Temple and Schur bounds for Mn₂Cr₂ as an open chain of 4

Sites 1, 4 are Mn²⁺ (s = 5/2); sites 2, 3 are Cr³⁺ (s = 3/2). H = Σ J Sᵢ·Sⱼ over 3 bonds (model values, cm⁻¹):
J = 16 on 3–4
J = 12 on 1–2
J = 5 on 2–3
Bound E(S), the lowest energy of total spin S, and find the ground state's spin.

Bounds are rounded outwards (lower ones down, upper ones up), and the squared elements w and the terms of Schur's sum are rounded up. Errors and differences come from the printed numbers.

With S(…) summing spins, H is H₀ = 12 S₁·S₂ + 16 S₃·S₄ plus V = 5 S₂·S₃. If S(1,2) and S(3,4) have spins a and b, H₀ has Kambe's levels ε = 6 a(a+1) + 8 b(b+1) − 175. Also 5 S₂·S₃ ≥ −5×(3/2)×(3/2 + 1) = −18.75.

By Weyl, a sector's nth level is at least its nth ε − 18.75; ρ is this bound for n = 2. Its first Kambe state has ⟨H⟩ = η ≥ E, where each bond of V adds J × projection factors × the dot product of the groups it joins. V's squared elements w to other states follow from 6j symbols, and only nonzero ones are listed. Temple gives E ≥ η − Σw/(ρ − η) if η < ρ. The Schur complement gives E ≥ L if L < ρ and Σ w/(ε − 18.75 − L) ≤ η − L.

S = 0, 4 multiplets: (a, b) = (1, 1) at ε = −147, (2, 2) at −91, (3, 3) at −7, (4, 4) at 105.
  η = −147 + 5×(−3/4)×(−3/4)×(−2) = −152.625, and ρ = −109.75.
  To (2, 2) at −91: w = 5²×1323/320 < 103.4
  Temple: E ≥ −152.625 − 103.4/42.875 ≥ −155.04.
  Schur: L = −154.92 works, as 103.4/45.17 ≤ 2.29 ≤ 2.295.

S = 1, 10 multiplets: (a, b) = (1, 1) at ε = −147, (2, 1) at −123, (1, 2) at −115, (2, 2) at −91, …
  η = −147 + 5×(−3/4)×(−3/4)×(−1) = −149.8125, and ρ = −141.75.
  To (2, 1) at −123: w = 5²×189/256 < 18.46
  To (1, 2) at −115: w = 5²×189/256 < 18.46
  To (2, 2) at −91: w = 5²×3969/1280 < 77.52
  Temple: E ≥ −149.8125 − 114.44/8.0625 ≥ −164.01.
  Schur: L = −153.99 works, as 18.46/12.24 + 18.46/20.24 + 77.52/44.24 ≤ 1.509 + 0.913 + 1.753 = 4.175 ≤ 4.1775.

S = 2, 14 multiplets: (a, b) = (1, 1) at ε = −147, (2, 1) at −123, (1, 2) at −115, (2, 2) at −91, …
  η = −147 + 5×(−3/4)×(−3/4) = −144.1875, and ρ = −141.75.
  To (2, 1) at −123: w = 5²×1701/1280 < 33.23
  To (1, 2) at −115: w = 5²×1701/1280 < 33.23
  To (2, 2) at −91: w = 5²×9261/6400 < 36.18
  Temple: E ≥ −144.1875 − 102.64/2.4375 ≥ −186.30, worse than Weyl's −165.75.
  Schur: L = −150.73 works, as 33.23/8.98 + 33.23/16.98 + 36.18/40.98 ≤ 3.701 + 1.958 + 0.883 = 6.542 ≤ 6.5425.

Diagonalization certifies −154.27880 ≤ E(0) ≤ −154.27879. Errors from that upper end, relative to η − E ≈ −152.625 + 154.27879 = 1.65379, with Schur and Ritz keeping the lowest Kambe states exactly:
  Weyl: ≥ −165.75 (694%)
  Temple: ≥ −155.04 (46%)
  1 state: ≥ −154.92 (39%), ≤ −152.625 (100%)
  2 states: ≥ −154.2804 (0.097%), ≤ −154.264 (0.89%)
  3 states: ≥ −154.27880 (<0.01%), ≤ −154.27878 (<0.01%)
Second-order perturbation theory, −152.625 − 103.4/56 ≈ −154.47, is too low by 12% of η − E.

For other spins Weyl gives E(3) ≥ −141.75 from (2, 1), E(4) ≥ −109.75 from (2, 2), E(5) ≥ −73.75 from (3, 2), and no less for the rest. So S = 0 is lowest, by between −153.99 + 154.27879 = 0.28879 and −149.8125 + 154.2788 = 4.4663 cm⁻¹.